Weighted clusters for the SU(3) Heisenberg model on an eight-coordinated tetragonal net, J = (1, 0.4, 0.2)

SU(3) spins, each with three colours, sit on an infinite eight-coordinated tetragonal net. Its 3D cell has four sites (A1 to A4), and A2(−1,0,0) is A2 shifted by (−1,0,0) cells. Each cell's 16 bonds form three symmetry classes:
class 1, J₁ = 1: A1–A2, A1–A2(−1,0,0), A3–A4(0,1,−1), A3–A4(1,1,−1) (making chains)
class 2, J₂ = 0.4: A1–A3, A1–A4(0,0,−1), A2–A3(0,0,1), A2–A4 (making squares)
class 3, J₃ = 0.2: A1–A3(0,−1,0), A1–A3(−1,−1,0), A1–A4, A1–A4(−1,0,0), A2–A3, A2–A3(1,0,0), A2–A4(0,1,0), A2–A4(1,1,0) (making one-dimensional strands)
H = Σ J Pᵢⱼ counts each bond once. Pᵢⱼ swaps two sites' colours. Bound the ground-state energy per site, e.

Bounds are rounded outwards (lower ones down, upper ones up), and a tiny safety margin can shift even round values. Gaps and percentages come from the printed numbers.

Let p₁, p₂, p₃ be the means of ⟨P⟩ over each class. Then e = p₁ + 0.4 p₂ + 0.4 p₃. The contents of Young diagrams with at most three rows show 2p₁ + p₃ ≥ −2 on a three-arm star (A1, A2, A4, A2(−1,0,0)), 2p₁ + 2p₂ ≥ −2 on a four-arm star (A1, A2, A3, A2(−1,0,0), A4(0,0,−1)) and 2p₁ + 2p₃ ≥ −2 on a four-arm star (A1, A2, A4, A2(−1,0,0), A3(0,−1,0)). Multiplying by 0.2, 0.2 and 0.1 and summing gives e ≥ −1.0000.

Any state bounds e from above. These repeat a unit along the given cell vectors, perhaps with commuting or disjoint gates on top, so that interval arithmetic can evaluate them on the infinite lattice.
optimized unit | repeated by | e ≤
twelve unentangled spins | (1,0,0) (1,0,−3) (0,1,0) | 10⁻⁶
two 10-site clusters | (3,1,−1) (1,0,1) (0,1,1) | −0.3763
four 6-site clusters joined by four 3-site gates | (2,1,0) (1,0,−2) (1,−1,0) | −0.4161

For Anderson's cluster bound, spread one cell's total couplings, 4 for p₁, 1.6 for p₂ and 1.6 for p₃, over the matching terms in a cluster, to make an operator W. Averaged over its symmetry copies, ⟨W⟩ = 4e in the ground state, so e ≥ λ/4 for its lowest eigenvalue λ. The weights can be tuned, and other terms added with weights that cancel over equivalent places, since neither changes that average. These are five of 38 clusters tried with tuned weights, each the best trade-off of bound and simplicity in its size range, except IV, picked as a weaker contrast:
I, A1 with four of its eight neighbours: A1, A4(0,0,−1), A3, A2, A2(−1,0,0)
II, A1 with six of its eight neighbours: A1, A4(0,0,−1), A3, A2, A2(−1,0,0), A3(0,−1,0), A3(−1,−1,0)
III, a class-2 bond with six of its twelve neighbours and one further site: A1, A3, A4(0,0,−1), A2(0,0,−1), A2, A2(−1,0,0), A4(0,1,0), A3(0,−1,0), A3(−1,−1,0)
IV, a square with five of its 18 neighbours: A1, A2, A1(1,0,0), A3(0,−1,0), A4, A4(0,0,−1), A4(1,0,−1), A3, A3(1,0,0)
V, A1 with its eight neighbours and two further sites: A1, A4(0,0,−1), A3, A2, A2(−1,0,0), A4, A4(−1,0,0), A2(−1,−1,0), A3(−1,−1,1), A3(0,−1,0), A3(−1,−1,0)

The table has certified lower bounds on e, with the number of free weights in brackets. The gap is from a row's best bound to the best trial state's energy, relative to 1.0161, that state's depth below the infinite-temperature energy 0.6.
cluster | sites | bonds by class | equal weights | tuned weights | added pair terms | added three-site terms | gap | seconds
I | 5 | 2+2+2 | −0.9001 | −0.9001 (1) | none free | none free | 48% | 0.2
II | 7 | 4+2+4 | −0.9247 | −0.7497 (3) | −0.7497 (4) | −0.7497 (7) | 33% | 0.4
III | 9 | 4+4+6 | −0.8926 | −0.7469 (6) | −0.7463 (11) | −0.7431 (26) | 32% | 5
IV | 9 | 4+5+6 | −0.9085 | −0.8186 (5) | −0.8144 (8) | −0.7980 (17) | 38% | 2
V | 11 | 6+5+10 | −0.8747 | −0.7447 (9) | −0.7427 (17) | not run | 32% | 15
On V, tuned weights close 28% of the gap from −0.8747 and added pair terms 0.44%. The 7 sites of II beat the 9 of IV by 0.0483.

Number the sites of III from 1 to 9. Each row's terms share its weight evenly.
for | terms | equal weight | mean in a ground state of that W | tuned weight
p₁ | 1–5, 1–6 | 2 | −0.955 | 3.19
p₁ | 3–8, 3–9 | 2 | −0.980 | 0.81
p₂ | 1–2 | 0.4 | 0.076 | 0.55
p₂ | 1–3 | 0.4 | 0.300 | 0.98
p₂ | 2–4 | 0.4 | −0.979 | 0
p₂ | 3–4 | 0.4 | 0.113 | 0.07
p₃ | 1–8, 1–9 | 8/15 | 0.347 | 1.32
p₃ | 2–5, 2–6 | 8/15 | 0.432 | 0.52
p₃ | 5–7, 6–7 | 8/15 | 0.147 | −0.24
Equal weights let p₂ be −0.979 on 2–4 but 0.300 on the equivalent 1–3. Tuning gives these two terms the weights 0 and 0.98, and both means become 0.170 in a mixture of the tuned W's lowest states. For the Young diagrams [4,3,2], [5,2,2], [3,3,3], [4,4,1], [5,3,1], W's lowest levels are −2.9882, −2.9872, −2.9777, −2.9375, −2.9369, and no other sector goes below the least of them. With these rounded weights, interval Cholesky factorization proves W ≥ −2.9882, so e ≥ −0.7471. The table's −0.7469 comes from a separate certificate, with the weights tuned to seven decimals.

That optimum still tells apart operators that the lattice makes equivalent. Added terms equalize the set below, the best of up to four tried, using one of the five further free weights.
added terms | mean beforehand | weight
P on 5–6 | −0.953 | −0.0929
P on 8–9 | −0.937 | 0.0929
The nine earlier weights are now 3.5844, 0.4156, 0.539, 1.0377, −0.0005, 0.0238, 1.5003, 0.391, −0.2913. With this rounding, W ≥ −2.9868, so e ≥ −0.7467, a gain of 0.0004. The table's −0.7463 comes from a separate certificate, with all eleven free weights tuned to seven decimals.

The best lower bound is the table's entry for V with added pair terms, whose certificate isn't printed. So −0.7427 ≤ e ≤ −0.4161, which is 0.4161 to 0.7427 below the unentangled state's 0.
uncertified mean | optimum of cluster V | best trial state | difference × coefficient in e
p₁ | −0.9756 | −0.6648 | 0.3108
p₂ | 0.2137 | 0.2661 | 0.0210
p₃ | 0.3685 | 0.3556 | −0.0052
The last column adds up to 0.3266, which is cluster V's gap.

Retuning cluster III, without added terms, at other values of J₃ gives these bounds, beside its uncertified means:
J₃ | e ≥ | p₁ | p₂ | p₃
−0.4 | −1.2629 | −0.82 | −0.06 | 0.52
−0.2 | −1.0808 | −0.92 | 0.04 | 0.44
0 | −0.9078 | −0.95 | 0.10 | 0.42
0.4 | −0.8070 | −0.47 | −0.04 | −0.40
0.6 | −0.9873 | −0.45 | 0.06 | −0.47
1 | −1.3714 | −0.44 | 0.13 | −0.49
Used as a trial state at another J₃, the original ground state has energy e + (2p₃)(J₃ − 0.2), which can't be below that row's bound. Since e ≤ −0.4161, J₃ = 1 gives p₃ ≥ (−1.3714 + 0.4161)/1.6 ≥ −0.598 and J₃ = −0.4 gives p₃ ≤ (−1.2629 + 0.4161)/(−1.2) ≤ 0.706.